LiHe₃⁸⁺ as a chain with a short middle bond: a lower bound from the local energy of a combination of Slater functions

An electron moves around these fixed nuclei, with positions (x, y, z) in bohr:
  1: charge 3 at (0, 0, −1.58)
  2: charge 2 at (0, 0, 0.24)
  3: charge 2 at (0, 0, 1.64)
  4: charge 2 at (0, 0, 3.46)
E is the ground-state energy. In atomic units, without the constant repulsion between the nuclei, H = −∇²/2 + V, where V is the sum over the nuclei of −(charge)/(distance from the nucleus). Write Δ for ∇².
A variational calculation with many Gaussians gives E ≈ −6.65 (computed). The task is to prove a lower bound without a basis set.

Terms that are alike share a coefficient, and are written as sums:
  Σ is over all the nuclei
  Σ_A is over nucleus 1
  Σ_B is over nucleus 2
  Σ_C is over nucleus 3
  Σ_K is over the pair (2, 3), 1.4 apart
  Σ_L is over the pair (1, 2), 1.8 apart
  Σ_M is over the pair (3, 4), 1.8 apart
Inside a sum, a is the electron's distance from the first nucleus and b from the second. So |∇a| = 1 and Δa = 2/a, and c = ∇a·∇b is the cosine of the angle between the directions to the two nuclei. Also r² = x² + y² + z².

For a positive function P, which may have cusps but no kink across a surface, the local energy of φ = P is
  W = Hφ/φ = V − ΔP/(2P).
For any state ψ, integration by parts gives ⟨ψ|H − W|ψ⟩ = ∫|∇ψ − ψ∇φ/φ|²/2 ≥ 0, so E ≥ inf W (Barta's inequality). If P is a linear combination of fixed functions, W ≥ a given bound is one linear constraint on the coefficients for each point, so the best bound comes from linear programs, and needs no integrals. Only a few constraints are active. Adding a multiple of f to P changes W at the rate ((V − W)f − Δf/2)/P. The sum of these rates, weighted by the active constraints' Lagrange multipliers, is the rate at which the best bound starts to change, so it gives the coefficient's sign. The exception is an f that outgrows P far away, as a negative coefficient would then make P negative. Limits are for ε → 0⁺. Where W diverges, the constraint is that its leading coefficient is not negative, and the rates are those of that coefficient. The rates use the printed coefficients. Multipliers and optimized values are only computed. The multipliers add up to 1, apart from those where W diverges, and negligible ones are left out. “Proved” means that P > 0 and W ≥ the bound were verified for all configurations by interval arithmetic on boxes, with 1/r as a coordinate far away, and with each pole bounded through its coefficient. Proved bounds are rounded down, and the gaps and their percentages come from the bounds and E as printed.

Far away, W tends to −k²/2 if P falls off as exp(−kr), so the bound can only approach E if k ≤ √(−2E) ≈ 3.65. Start with equal orbitals on all the nuclei, P = Σ(exp(−3.2a)). At a nucleus, W has a pole with coefficient 3.2/P minus the charge. For one nucleus of each kind:
  nucleus 1: P ≈ 1.003, coefficient 0.190
  nucleus 2: P ≈ 1.014, coefficient 1.156
  nucleus 3: P ≈ 1.014, coefficient 1.156
  nucleus 4: P ≈ 1.003, coefficient 1.190
No pole is negative, and E ≥ −8.48 is proved, which leaves a gap of 1.8 to the computed E. W is lowest at (0, 0, −0.71), 0.87 from nucleus 1, which is constraint (1).

Each new term comes from a scan of simple ones, with exponents and constants sized from the variational calculation. Every candidate in turn is added, with all the coefficients roughly optimized, and is set aside if that fails or makes them very large. One of the rest is picked by how close its bound comes to the computed E, with a penalty for a long formula. The other candidates shown are sampled afterwards, favouring those that gain, but leaving out any that beat it or nearly tie. Pairs of the candidates shown are tried too, though some may be skipped. A pair is kept only if it looks clearly better than those tried that include the term picked and have no tiny coefficient. The search also tries dropping a term that it added earlier. These tries are reported only when they are adopted.

Round 1. About 120 candidates are tried for a term βf, including these:
  f = z² exp(−6√(0.5 + r²)), Δf = (2 + 36r²z²/(0.5 + r²) + 6r²z²/((0.5 + r²)√(0.5 + r²)) − 42z²/√(0.5 + r²)) exp(−6√(0.5 + r²)).
  f = Σ_B(a² exp(−3.2a)), Δf = Σ_B((6 − 19.2a + 10.24a²) exp(−3.2a)). It outgrows P far away, so β ≥ 0.
  f = Σ_K(b² exp(−3.2a)), Δf = Σ_K((6 − 6.4b²/a + 10.24b² − 12.8bc) exp(−3.2a)). It outgrows P far away, so β ≥ 0.
  f = Σ_M(a² exp(−3.2b)), Δf = Σ_M((6 − 6.4a²/b + 10.24a² − 12.8ac) exp(−3.2b)). It outgrows P far away, so β ≥ 0.
  f = Σ_M(exp(−1.6a − 1.6b)/(a + b)), Δf = Σ_M((−3.2/(a(a + b)) − 3.2/(b(a + b)) + 5.12(1 + c)/(a + b) − 2/(a(a + b)²) − 2/(b(a + b)²) + 6.4(1 + c)/(a + b)² + 4(1 + c)/(a + b)³) exp(−1.6a − 1.6b)).
With all the coefficients optimized again:
  f | rate at (1) | best β | bound
  z² exp(−6√(0.5 + r²)) | 0.11 | 30 | −7.94
  Σ_B(a² exp(−3.2a)) | 1.3 | 1.9 | −7.79
  Σ_K(b² exp(−3.2a)) | 4.8 | 0.027 | −8.36
  Σ_M(a² exp(−3.2b)) | −0.000047 | no gain (meaning under about 1% of what is left to gain)
  Σ_M(exp(−1.6a − 1.6b)/(a + b)) | −0.00014 | no gain
Keep Σ_B(a² exp(−3.2a)), so that P = Σ(exp(−3.2a)) + β Σ_B(a² exp(−3.2a)).
With β = 2, E ≥ −7.8 is proved, which leaves a gap of 1.2.
At the optimum, the active constraint is:
  (1) (0, 0, −1.04), 0.54 from nucleus 1: multiplier 1

Round 2. About 120 candidates are tried for a term γf, including these:
  f = Σ_L(exp(−3.2b)/(0.5 + a)), Δf = Σ_L((−6.4/(b(0.5 + a)) + 10.24/(0.5 + a) − 2/(a(0.5 + a)²) + 6.4c/(0.5 + a)² + 2/(0.5 + a)³) exp(−3.2b)).
  f = Σ_L(exp(−3a − 3b)), Δf = Σ_L((−6/a − 6/b + 18 + 18c) exp(−3a − 3b)).
  f = Σ_K(exp(−3a − 3b)), Δf = Σ_K((−6/a − 6/b + 18 + 18c) exp(−3a − 3b)).
  f = Σ_K((a² − b²) exp(−6a)), Δf = Σ_K((−36a + 12b²/a + 36a² − 36b² + 24bc) exp(−6a)).
  f = Σ_K(b exp(−3.2a)), Δf = Σ_K((2/b − 6.4b/a + 10.24b − 6.4c) exp(−3.2a)).
With all the coefficients optimized again:
  f | rate at (1) | best γ | bound
  Σ_L(exp(−3.2b)/(0.5 + a)) | 0.051 | 1.7 | −7.73
  Σ_L(exp(−3a − 3b)) | 0.13 | 2.1 | −7.60
  Σ_K(exp(−3a − 3b)) | −0.00042 | no gain
  Σ_K((a² − b²) exp(−6a)) | 0.11 | 0.12 | −7.78
  Σ_K(b exp(−3.2a)) | −0.37 | −0.19 | −7.72
Keep Σ_L(exp(−3a − 3b)), so that P = Σ(exp(−3.2a)) + β Σ_B(a² exp(−3.2a)) + γ Σ_L(exp(−3a − 3b)).
With γ = 2 and β = 2, E ≥ −7.61 is proved, which leaves a gap of 0.96.

Round 3. About 120 candidates are tried for a term δf, including these:
  f = Σ_C(a² exp(−3.2a)), Δf = Σ_C((6 − 19.2a + 10.24a²) exp(−3.2a)).
  f = Σ_K(ab exp(−1.6a − 1.6b)), Δf = Σ_K((2a/b + 2b/a − 3.2a(2 + c) − 3.2b(2 + c) + 2c + 5.12ab(1 + c)) exp(−1.6a − 1.6b)).
  f = z² exp(−6√(0.2 + r²)), Δf = (2 + 36r²z²/(0.2 + r²) + 6r²z²/((0.2 + r²)√(0.2 + r²)) − 42z²/√(0.2 + r²)) exp(−6√(0.2 + r²)).
  f = Σ_L(exp(−1.6a − 1.6b)), Δf = Σ_L((−3.2/a − 3.2/b + 5.12(1 + c)) exp(−1.6a − 1.6b)).
  f = Σ_M(b exp(−3.2a)), Δf = Σ_M((2/b − 6.4b/a + 10.24b − 6.4c) exp(−3.2a)).
  f = Σ_K(a² exp(−3.2b)), Δf = Σ_K((6 − 6.4a²/b + 10.24a² − 12.8ac) exp(−3.2b)).
With all the coefficients optimized again:
  f | best δ | bound
  Σ_C(a² exp(−3.2a)) | 0.24 | −7.34
  Σ_K(ab exp(−1.6a − 1.6b)) | 1.3 | −7.36
  z² exp(−6√(0.2 + r²)) | no gain
  Σ_L(exp(−1.6a − 1.6b)) | no gain
  Σ_M(b exp(−3.2a)) | −0.091 | −7.41
  Σ_K(a² exp(−3.2b)) | 0.035 | −7.42
Keep Σ_C(a² exp(−3.2a)), so that P = Σ(exp(−3.2a)) + β Σ_B(a² exp(−3.2a)) + γ Σ_L(exp(−3a − 3b)) + δ Σ_C(a² exp(−3.2a)).
With δ = 0.3, γ = 8 and β = 1.6, E ≥ −7.35 is proved, which leaves a gap of 0.70.
At the optimum, the active constraints are:
  (1) (0.52, 0, −1.24), 0.62 from nucleus 1: multiplier 0.98
  (2) (0, 0, 1.02), 0.62 from nucleus 3: multiplier 0.02

Round 4. So far k = 3.2. Try other values in P = Σ(exp(−ka)) + β Σ_B(a² exp(−ka)) + γ Σ_L(exp(−3a − 3b)) + δ Σ_C(a² exp(−ka)), optimizing the coefficients for each:
  k = 2.6: no bound
  k = 2.9: no bound
  k = 3.1: −7.23
  k = 3.2: −7.34
  k = 3.4: −7.64
  k = 3.6: −7.98
Keep k = 3.1, so that P = Σ(exp(−3.1a)) + β Σ_B(a² exp(−3.1a)) + γ Σ_L(exp(−3a − 3b)) + δ Σ_C(a² exp(−3.1a)).
With δ = 1.5, γ = 8 and β = 0.9, E ≥ −7.24 is proved, which leaves a gap of 0.59.
At the optimum, the active constraints are:
  (1) (0.52, 0, −1.17), 0.66 from nucleus 1: multiplier 0.63
  (2) (0, 0, 0.68), 0.44 from nucleus 2: multiplier 0.37

Round 5. About 120 candidates are tried for a term ηf, including these:
  f = Σ_B(exp(−3.1a)), Δf = Σ_B((9.61 − 6.2/a) exp(−3.1a)).
  f = Σ_K(ab exp(−3a − 3b)), Δf = Σ_K((2a/b + 2b/a − 6a(2 + c) − 6b(2 + c) + 2c + 18ab(1 + c)) exp(−3a − 3b)).
  f = Σ_K((a + b)² exp(−1.55a − 1.55b)), Δf = Σ_K((4(a + b)/a − 3.1(a + b)²/a + 4(a + b)/b − 3.1(a + b)²/b + 4(1 + c) − 12.4(1 + c)(a + b) + 4.805(1 + c)(a + b)²) exp(−1.55a − 1.55b)).
  f = Σ_L(exp(−1.55a − 3.1b)), Δf = Σ_L((−3.1/a − 6.2/b + 2.4025(5 + 4c)) exp(−1.55a − 3.1b)).
  f = Σ_L(exp(−3.1a − 1.55b)), Δf = Σ_L((−6.2/a − 3.1/b + 2.4025(5 + 4c)) exp(−3.1a − 1.55b)).
With all the coefficients optimized again:
  f | rates at (1), (2) | weighted sum | best η | bound
  Σ_B(exp(−3.1a)) | −0.14, 0.48 | 0.089 | no gain
  Σ_K(ab exp(−3a − 3b)) | −0.00049, 0.069 | 0.025 | 1.5 | −7.21
  Σ_K((a + b)² exp(−1.55a − 1.55b)) | −0.10, −0.55 | −0.27 | −1.0 | −7.12
  Σ_L(exp(−1.55a − 3.1b)) | 0.0024, −0.082 | −0.029 | −2.9 | −7.19
  Σ_L(exp(−3.1a − 1.55b)) | 0.10, −0.0079 | 0.060 | 4.3 | −7.15
Keep Σ_K((a + b)² exp(−1.55a − 1.55b)), so that P = Σ(exp(−3.1a)) + β Σ_B(a² exp(−3.1a)) + γ Σ_L(exp(−3a − 3b)) + δ Σ_C(a² exp(−3.1a)) + η Σ_K((a + b)² exp(−1.55a − 1.55b)).
With η = −1, δ = 2.6, γ = 8 and β = 1.9, E ≥ −7.13 is proved, which leaves a gap of 0.48.

Round 6. About 120 candidates are tried for a term ζf, including these:
  f = Σ_K(exp(−0.62a − 2.48b)), Δf = Σ_K((−1.24/a − 4.96/b + 0.3844(17 + 8c)) exp(−0.62a − 2.48b)).
  f = Σ_M(ab exp(−1.55a − 1.55b)), Δf = Σ_M((2a/b + 2b/a − 3.1a(2 + c) − 3.1b(2 + c) + 2c + 4.805ab(1 + c)) exp(−1.55a − 1.55b)).
  f = Σ_L(exp(−1.55a − 1.55b)), Δf = Σ_L((−3.1/a − 3.1/b + 4.805(1 + c)) exp(−1.55a − 1.55b)).
  f = Σ_A(exp(−3.1a)/(1 + a)), Δf = Σ_A((−6.2/(a(1 + a)) + 9.61/(1 + a) − 2/(a(1 + a)²) + 6.2/(1 + a)² + 2/(1 + a)³) exp(−3.1a)).
  f = Σ_L(exp(−3.1a)/(1 + b)), Δf = Σ_L((−6.2/(a(1 + b)) + 9.61/(1 + b) − 2/(b(1 + b)²) + 6.2c/(1 + b)² + 2/(1 + b)³) exp(−3.1a)).
With all the coefficients optimized again:
  f | best ζ | bound
  Σ_K(exp(−0.62a − 2.48b)) | no gain
  Σ_M(ab exp(−1.55a − 1.55b)) | no gain
  Σ_L(exp(−1.55a − 1.55b)) | 0.77 | −6.97
  Σ_A(exp(−3.1a)/(1 + a)) | −0.050 | −7.09
  Σ_L(exp(−3.1a)/(1 + b)) | 3.2 | −6.92
Keep Σ_L(exp(−3.1a)/(1 + b)), so that P = Σ(exp(−3.1a)) + β Σ_B(a² exp(−3.1a)) + γ Σ_L(exp(−3a − 3b)) + δ Σ_C(a² exp(−3.1a)) + η Σ_K((a + b)² exp(−1.55a − 1.55b)) + ζ Σ_L(exp(−3.1a)/(1 + b)).
With ζ = 3, η = −0.7, δ = 1.4, γ = 0.7 and β = 1.83, E ≥ −6.93 is proved, which leaves a gap of 0.28.

In all, P = Σ(exp(−3.1a)) + 1.83 Σ_B(a² exp(−3.1a)) + 0.7 Σ_L(exp(−3a − 3b)) + 1.4 Σ_C(a² exp(−3.1a)) − 0.7 Σ_K((a + b)² exp(−1.55a − 1.55b)) + 3 Σ_L(exp(−3.1a)/(1 + b))
gives E ≥ −6.93. The gap is 4.2% of the binding energy, −E.